An acceptor in a spherical valence band without spin–orbit coupling under uniaxial strain

The Luttinger parameters are γ₁ = 1 and γ₂ = γ₃ = −0.2. With spin-1 matrices J, in effective atomic units, H = 0.1p² + 0.6(p·J)² − 0.05J_z² − 1/r. Enclose E, the lowest level with F_z = L_z + J_z = 0 and even parity, in the 3D continuum.

Bounds are rounded outwards (lower ones down, upper ones up). Gaps and percentages come from the printed numbers.

The bands' inverse masses are 1.4 and 0.2. At p = 0 the states J_z = 1, 0, −1 have energies −0.05, 0 and −0.05, so the lowest edge is E₀ = −0.05. The kinetic energy is ½p·Gp for a 9×9 matrix G, whose symmetric choice has eigenvalues −1, 0.8 (×5) and 2 (×3). The momenta commute, so 0.6iε_abc J_c can be added to G_ab for free, which makes them 0.2 (×6) and 2.6 (×3).

The kinetic energy is at least 0.1p², and the sector's lowest Coulomb level has n = 1, so E ≥ −1/(2·0.2·1²) − 0.05 ≥ −2.5500. From above, the trial function e^(−λr) with nℓ, m, spin = 1s, 0, 0 has ⟨H⟩ = 0.5λ² − λ, and λ = 1 gives E ≤ −0.5.

To prove E ≥ ε, show that H − ε has no negative eigenvalue. For a share t of the kinetic energy, write H − ε = [t(p² + λ²)/2 − 1/r] + W. The bracket is diagonal in the Sturmians, which are Coulomb functions with the common exponent λ and ⟨1/r⟩ = 1. Its entries are tλn − 1, with n = radial nodes + ℓ + 1, so only the first few are negative. W is a sum of squares ‖Xψ‖². Projecting each Xψ on a few Sturmians can only lower it, and leaves a finite matrix (Bazley–Fox).

Take t = 0.19, λ = 3.5 and ε = −1.2138, so that W = ½p·(G − 0.19)p + diag(0.00005, 0.05005, 0.00005). Drop the last term, which is positive. Let c₁ to c₁₀ be ψ's coefficients on (nℓ, m, spin) = (1s, 0, 0), (2s, 0, 0), (3s, 0, 0), (3d, 1, −1), (3d, 0, 0), (3d, −1, 1), (4s, 0, 0), (4d, 1, −1), (4d, 0, 0), (4d, −1, 1). The bracket is nonnegative on all others, and on these it gives
  −0.335c₁² + 0.33c₂² + 0.995c₃² + 0.995c₄² + 0.995c₅² + 0.995c₆² + 1.66c₇² + 1.66c₈² + 1.66c₉² + 1.66c₁₀².
Projected on n ≤ 3, the term in p·(G − t)p adds
  1.276(c₁ + (√2/3)c₂ − (√3/3)c₃ − (40√2/81)c₄ + (80√6/243)c₅ − (40√2/81)c₆ − (1/3)c₇ − (40√3/243)c₈ + 0.3292c₉ − (40√3/243)c₁₀)²
  + 1.418(c₂ − (√2/2)c₇ − (20√6/81)c₈ + (40√2/81)c₉ − (20√6/81)c₁₀)²
  + 1.919(c₄ − 0.004681c₅ − 0.9809c₆ + (√6/6)c₈ − 0.001911c₉ − 0.4005c₁₀)²
  + 0.03133(c₅ − (20√3/61)c₆ + (√6/6)c₉ − (10√2/61)c₁₀)²
  + 0.06231(c₆ + (√6/6)c₁₀)²
  + 1.599(c₈ − 0.004681c₉ − 0.9809c₁₀)²
  + 0.02611(c₉ − (20√3/61)c₁₀)²
  + 0.05193(c₁₀)².
The sum has the diagonal 0.941, 2.03, 1.42, 3.54, 1.86, 3.54, 2.51, 4.20, 2.52, 4.20. Eliminating c₁₀ down to c₁ gives the pivots 4.20, 2.40, 3.45, 2.04, 3.25, 1.64, 2.41, 1.13, 0.926, 0.021. With no negative pivots, E ≥ −1.2138.

Now every square is projected on n ≤ N + 1 and ℓ ≤ max ℓ + 1. The upper bound is Rayleigh–Ritz's on n ≤ N, with its own λ, and both are checked in interval arithmetic.
N | max ℓ | functions | λ | t | lower | upper | gap/binding | seconds, given λ
1 | 0 | 1 | 3.5 | 0.183 | −1.18 | −0.50 | 0.70 | 0.1
2 | 1 | 2 | 3 | 0.198 | −1.14 | −0.50 | 0.66 | 0.09
3 | 2 | 6 | 3 | 0.198 | −1.054 | −0.986 | 0.070 | 0.2
5 | 4 | 17 | 3 | 0.198 | −1.034 | −1.0143 | 0.020 | 0.2
7 | 5 | 31 | 3 | 0.198 | −1.0276 | −1.0209 | 0.0069 | 0.2
10 | 6 | 64 | 3 | 0.198 | −1.0247 | −1.02210 | 0.0027 | 0.2
14 | 7 | 104 | 3 | 0.198 | −1.02348 | −1.02252 | 9.9e-4 | 0.3
20 | 8 | 200 | 3 | 0.198 | −1.02296 | −1.022614 | 3.6e-4 | 0.4
28 | 10 | 358 | 3 | 0.198 | −1.02277 | −1.022630 | 1.4e-4 | 1
40 | 13 | 634 | 3 | 0.198 | −1.022681 | −1.022633 | 4.9e-5 | 3
The binding energy obeys 0.972633 ≤ E₀ − E ≤ 0.972681, and relative gaps use its lower end. The earlier lower bounds fall short of the best upper one by 157% (heaviest mass) and 20% (the worked projection).

Keeping only the lowest angular momenta, at N = 20 and the same λ, with t searched afresh:
max ℓ | its weight in ψ at N = 40 (uncertified) | lower | upper
0 | 0.6547 | −1.085 | −0.49
2 | 0.3452 | −1.02296 | −1.02256
4 | 2.8e-5 | −1.02296 | −1.022614
6 | 1.5e-9 | −1.02296 | −1.022614

The best Ritz function's moments (uncertified), with the first trial's in brackets, are ⟨1/r⟩ ≈ 2.02 (1.00), ⟨r⟩ ≈ 0.804 (1.50), ⟨p²⟩ ≈ 7.97 (1.00) and ⟨J_z²⟩ ≈ 0.212 (0).

Varying the coefficient of J_z²:
coefficient of J_z² | E₀ | binding at least | at most
0 | 0 | 1.01225 | 1.01239
−0.025 | −0.025 | 0.99238 | 0.99252
−0.05 | −0.05 | 0.97263 | 0.97269
−0.1 | −0.1 | 0.93346 | 0.93360
−0.2 | −0.2 | 0.85659 | 0.85674

The sector's lowest level of H + gJ_z² is concave in g, and its slope is the mean ⟨J_z²⟩. So the chords between lower bounds at ±g and E ≤ −1.022633 enclose that mean.
g | lower at g | lower at −g | mean ≥ | ≤
0.01 | −1.020570 | −1.024815 | 0.206 | 0.219
0.002 | −1.022257 | −1.023110 | 0.188 | 0.239
0.0002 | −1.022638 | −1.022728 | −0.03 | 0.48